Counting the bound states of a wine-bottle well

In the continuum in three dimensions, H = −∇² + V(r) (ħ = 1, mass ½), with V(r) = −50(1 + 2r²)e^(−r²). For E = 0, −20 and −40, limit the number N(ℓ) of levels below E with angular momentum ℓ, and the total Σ(2ℓ + 1)N(ℓ).

Limits and their constants are rounded outwards to the digits shown (lower ones down, upper ones up), before being turned into whole counts. The tables' limits and the percentages come from the printed numbers.

In t = ln r, N(ℓ) counts the levels of −d²/dt² − q below −λ², where λ = ℓ + ½ and q = r²(E − V). At E = 0, q = 50r²(1 + 2r²)e^(−r²), which peaks at r ≈ 1.3. As q ≤ 68.45 ≤ 8.5², only ℓ ≤ 7 can count (Hardy). Each nodal interval needs its own share of ∫q₊^p dt, where q₊ = max(q, 0) (Bargmann for p = 1, otherwise Glaser–Martin–Grosse–Thirring):
∫q₊ dt = 75, times 1/2, gives N ≤ 37.50/λ
∫q₊² dt = 6875/2 = 3437.5, times 3/16, gives N ≤ 644.6/λ³
∫q₊⁴ dt = 355078125/32 ≈ 1.1096×10⁷, times 945/8192, gives N ≤ 1281000/λ⁷
Solvable wells in t, with y ∝ r^b, give both limits. Morse's c + A(2y − y²) has ⌈(√A − √(λ² − c))/|b| − ½⌉ levels. Pöschl and Teller's c + Ay/(1 + y)² has ⌈(√(A + b²/4) − 2√(λ² − c))/b − ½⌉ levels. A negative count means none. Interval arithmetic proves:
(a) Aimed at ℓ = 5, y = (r/1.4)^(3/2) allows q ≥ −19.07 + 83(2y − y²), so N ≥ ⌈5.573 − 2√(λ² + 19.07)/3⌉.
(b) Aimed at ℓ = 0, y = (r/1.5)² allows q ≥ −0.01 + 57(2y − y²), so N ≥ ⌈3.274 − √(λ² + 0.01)/2⌉.
(c) Aimed at ℓ = 5, y = (r/1.3)⁴ allows q ≤ 13.96 + 224y/(1 + y)², so N ≤ ⌈3.275 − √(λ² − 13.96)/2⌉ for λ² > 13.96.
(d) Aimed at ℓ = 0, y = (r/1.3)^(5/2) allows q ≤ 0.06 + 280y/(1 + y)², so N ≤ ⌈6.212 − 4√(λ² − 0.06)/5⌉.
The table has the three integral limits that depend on λ, which are to be rounded down, and the lettered ones, which are to be rounded up. Then come the range that all the limits prove, and the true N from a validated node count.
ℓ | p=1 | p=2 | p=4 | (a) | (b) | (c) | (d) | proved | N
0 | 75.0 | 5160 | 164000000 | 2.64 | 3.01 | none | 5.87 | 4–6 | 4
1 | 25.0 | 191 | 75000 | 2.49 | 2.52 | none | 5.03 | 3–6 | 4
2 | 15.0 | 41.3 | 2100 | 2.21 | 2.02 | none | 4.23 | 3–5 | 3
3 | 10.8 | 15.1 | 200 | 1.84 | 1.52 | none | 3.42 | 2–4 | 3
4 | 8.34 | 7.08 | 34.3 | 1.39 | 1.02 | 2.03 | 2.62 | 2–3 | 2
5 | 6.82 | 3.88 | 8.42 | 0.89 | 0.52 | 1.26 | 1.82 | 1–2 | 2
6 | 5.77 | 2.35 | 2.62 | 0.35 | 0.02 | 0.62 | 1.02 | 1 | 1
7 | 5.00 | 1.53 | 0.96 | −0.22 | −0.48 | 0.03 | 0.22 | 0 | 0
The total, 105, is bracketed by 4 + 9 + 15 + 14 + 18 + 11 + 13 = 84 and 6 + 18 + 25 + 28 + 27 + 22 + 13 = 139. For ℓ ≤ 7, Bargmann alone allows 573, and all the integrals 417. Numerically, as λ rises from ½, N drops at λ ≈ 1.957, 3.773, 5.600 and 7.412. These have Σλ ≈ 18.742 and Σλ³ ≈ 644.02, which are 50% and 99.9% of their Lieb–Thirring limits, 37.50 and 644.6.

At E = −20, q = 50r²(1 + 2r²)e^(−r²) − 20r², which peaks at r ≈ 1.1 and vanishes at 1.67. As q ≤ 37.78 ≤ 6.5², only ℓ ≤ 5 can count. The integrals are about 33.926, 862.36 and 853520, so N ≤ 16.97/λ, 161.7/λ³ and 98460/λ⁷.
(a) Aimed at ℓ = 4, y = r/1.1 allows q ≥ −94.85 + 130(2y − y²), so N ≥ ⌈10.901 − √(λ² + 94.85)⌉.
(b) Aimed at ℓ = 0, y = (r/1.2)^(5/2) allows q ≥ 36(2y − y²), so N ≥ ⌈1.900 − 2λ/5⌉.
(c) Aimed at ℓ = 4, y = (r/1.1)⁶ allows q ≤ 14.19 + 104y/(1 + y)², so N ≤ ⌈1.272 − √(λ² − 14.19)/3⌉ for λ² > 14.19.
(d) Aimed at ℓ = 0, y = r³ allows q ≤ 0.17 + 164y/(1 + y)², so N ≤ ⌈3.798 − 2√(λ² − 0.17)/3⌉.
ℓ | p=1 | p=2 | p=4 | (a) | (b) | (c) | (d) | proved | N
0 | 33.94 | 1300 | 12700000 | 1.14 | 1.70 | none | 3.61 | 2–4 | 3
1 | 11.4 | 47.92 | 5770 | 1.04 | 1.30 | none | 2.84 | 2–3 | 2
2 | 6.79 | 10.4 | 162 | 0.84 | 0.90 | none | 2.16 | 1–3 | 2
3 | 4.85 | 3.78 | 15.4 | 0.55 | 0.50 | none | 1.49 | 1–2 | 1
4 | 3.78 | 1.78 | 2.64 | 0.17 | 0.10 | 0.46 | 0.82 | 1 | 1
5 | 3.09 | 0.98 | 0.65 | −0.29 | −0.30 | −0.06 | 0.15 | 0 | 0
The total, 35, is bracketed by 2 + 6 + 5 + 7 + 9 = 29 and 4 + 9 + 15 + 14 + 9 = 51.

At E = −40, q = 50r²(1 + 2r²)e^(−r²) − 40r², which peaks at r ≈ 0.97 and vanishes at 1.31. As q ≤ 15.28 ≤ 4.5², only ℓ ≤ 3 can count. The integrals are about 11.771, 120.29 and 19422, so N ≤ 5.886/λ, 22.56/λ³ and 2241/λ⁷.
(a) Aimed at ℓ = 0, y = (r/0.97)^(5/2) allows q ≥ −0.11 + 13(2y − y²), so N ≥ ⌈0.942 − 2√(λ² + 0.11)/5⌉.
(b) Aimed at ℓ = 2, y = (r/0.9)⁶ allows q ≤ 3.38 + 56y/(1 + y)², so N ≤ ⌈0.844 − √(λ² − 3.38)/3⌉ for λ² > 3.38.
(c) Aimed at ℓ = 0, y = (r/0.81)⁴ allows q ≤ 0.2 + 76y/(1 + y)², so N ≤ ⌈1.737 − √(λ² − 0.2)/2⌉.
ℓ | p=1 | p=2 | p=4 | (a) | (b) | (c) | proved | N
0 | 11.8 | 181 | 287000 | 0.70 | none | 1.63 | 1–2 | 1
1 | 3.93 | 6.69 | 132 | 0.32 | none | 1.03 | 1–2 | 1
2 | 2.36 | 1.45 | 3.68 | −0.07 | 0.28 | 0.51 | 0–1 | 1
3 | 1.69 | 0.53 | 0.35 | −0.47 | −0.14 | 0.01 | 0 | 0
The total, 9, is bracketed by 1 + 3 = 4 and 2 + 6 + 5 = 13.